A donor in a parabolic dot and a tilted magnetic field

The dot has frequency 1 along an axis at sin²θ = 0.36 to z, and 2 across it, and B = 2 lies along z. In effective atomic units and without spin, H = ½(p + A)² + 1.46x² + 2y² + 1.04z² − 1.44xz − 1/r, with A = (−y, x, 0). Enclose E, the lowest level with odd parity under inversion, in the 3D continuum.

Bounds, including intermediate ones, are rounded outwards (lower ones down, upper ones up), and each ε up to which W ≥ 0 is proved is rounded down. Gaps and percentages come from the printed numbers.

Expanded, H = H₀ − 1/r with H₀ = ½p² + 1.96x² + 2.5y² + 1.04z² − 1.44xz + L_z. Its normal modes have Ω⁶ − 13Ω⁴ + 32.32Ω² − 16 = 0, or Ω = 0.8141, 1.562 and 3.146, with one quantum of 0.8141 for the odd parity. So its spectrum in the sector starts at E₀ ≈ 3.575.

By the diamagnetic inequality, 0.225(p + A)² − 1/r ≥ −0.5/0.45. The rest of H is at least 2.6203, so E ≥ 1.5091. Giving 0.11p² to the attraction puts its level n = 2 at −0.125/0.22. Then H₀ − 0.11p² has Ω⁶ − 10.58Ω⁴ + 19.2383Ω² − 6.02235 = 0, or Ω = 0.62936, 1.3481 and 2.8925, with one quantum of 0.62936 for the odd parity, so it's at least 3.0643. Together, E ≥ 2.4961. From above, the trial function r e^(−λr) with nℓ, m = 2p, −1 has ⟨H⟩ = 0.5λ² − 0.5λ − 1 + 14.94/λ², and λ = 2.5 gives E ≤ 3.2654.

To prove E ≥ ε, show that H − ε has no negative eigenvalue. For a share t of the kinetic energy, write H − ε = [t(p² + λ²)/2 − 1/r] + W. The bracket is diagonal in the Sturmians, which are Coulomb functions with the common exponent λ and ⟨1/r⟩ = 1. Its entries are tλn − 1, with n = radial nodes + ℓ + 1, so only the first few are negative. If W ≥ 0, then W ≥ WP(PWP)⁻¹PW for any projector P (Aronszajn), and with P on a few Sturmians that leaves a finite matrix.

Now P takes all Sturmians with n ≤ N. The upper bound is Rayleigh–Ritz's in the same shells, with its own λ, and both are checked in interval arithmetic.
N | functions | λ | t | lower | upper | gap/binding | seconds, given λ
2 | 3 | 2.8 | 0.163 | 2.565 | 3.11 | 0.56 | 0.06
3 | 6 | 4 | 0.0977 | 2.575 | 2.85 | 0.28 | 0.05
4 | 16 | 3 | 0.1456 | 2.5888 | 2.672 | 0.085 | 0.07
6 | 47 | 4 | 0.0958 | 2.5954 | 2.6070 | 0.012 | 0.1
8 | 104 | 5 | 0.06644 | 2.59795 | 2.59916 | 0.0012 | 0.4
11 | 250 | 5 | 0.06642 | 2.598270 | 2.598326 | 5.7e-5 | 1
14 | 511 | 6 | 0.04837 | 2.5983024 | 2.5983073 | 5.0e-6 | 7
With E₀ ≈ 3.57504932, the binding energy obeys 0.9767420 ≤ E₀ − E ≤ 0.9767470, and relative gaps use its lower end. The earlier lower bounds fall short of the best upper one by 112% (diamagnetic inequality) and 10% (shared kinetic energy).

Keeping only the lowest angular momenta, at N = 11 and the same λ, with t searched afresh:
max ℓ | its weight in ψ at N = 14 (uncertified) | lower | upper
1 | 0.9418 | 2.586 | 2.75
3 | 0.0550 | 2.5978 | 2.613
5 | 0.0030 | 2.59823 | 2.5995
7 | 1.7e-4 | 2.598267 | 2.59841

At N = 11 and λ = 5, a small t leaves more Sturmians with tλn < 1, and a large t makes W ≥ 0 fail sooner:
t | 1/(tλ) | W ≥ 0 is proved up to ε = | lower
0.007 | 28.6 | 3.4723 | none found
0.02 | 10.0 | 3.2815 | 2.5942
0.04 | 5.00 | 2.9875 | 2.59776
0.06642 | 3.01 | 2.5983 | 2.598270
0.13 | 1.54 | 1.6575 | 1.657

The best Ritz function's moments (uncertified), with the first trial's in brackets, are ⟨1/r⟩ ≈ 1.03 (1.25), ⟨x²⟩ ≈ 0.553 (0.480), ⟨y²⟩ ≈ 0.304 (0.480), ⟨z²⟩ ≈ 0.562 (0.240), ⟨xz⟩ ≈ 0.332 (0) and ⟨L_z⟩ ≈ −0.785 (−1.00).

Other levels, bounded the same way:
sector | level | lower | upper | level − E ≥ | ≤
even ℓ | 1 | 1.08391 | 1.08392 | −1.51440 | −1.51438

The sector's lowest level of H + gz² is concave in g, and its slope is the mean ⟨z²⟩. So the chords between lower bounds at ±g and E ≤ 2.5983073 enclose that mean.
g | lower at g | lower at −g | mean ≥ | ≤
0.1 | 2.6515090 | 2.5386353 | 0.532 | 0.597
0.01 | 2.6038906 | 2.5926489 | 0.5583 | 0.5659
0.002 | 2.5994275 | 2.5971749 | 0.5601 | 0.5662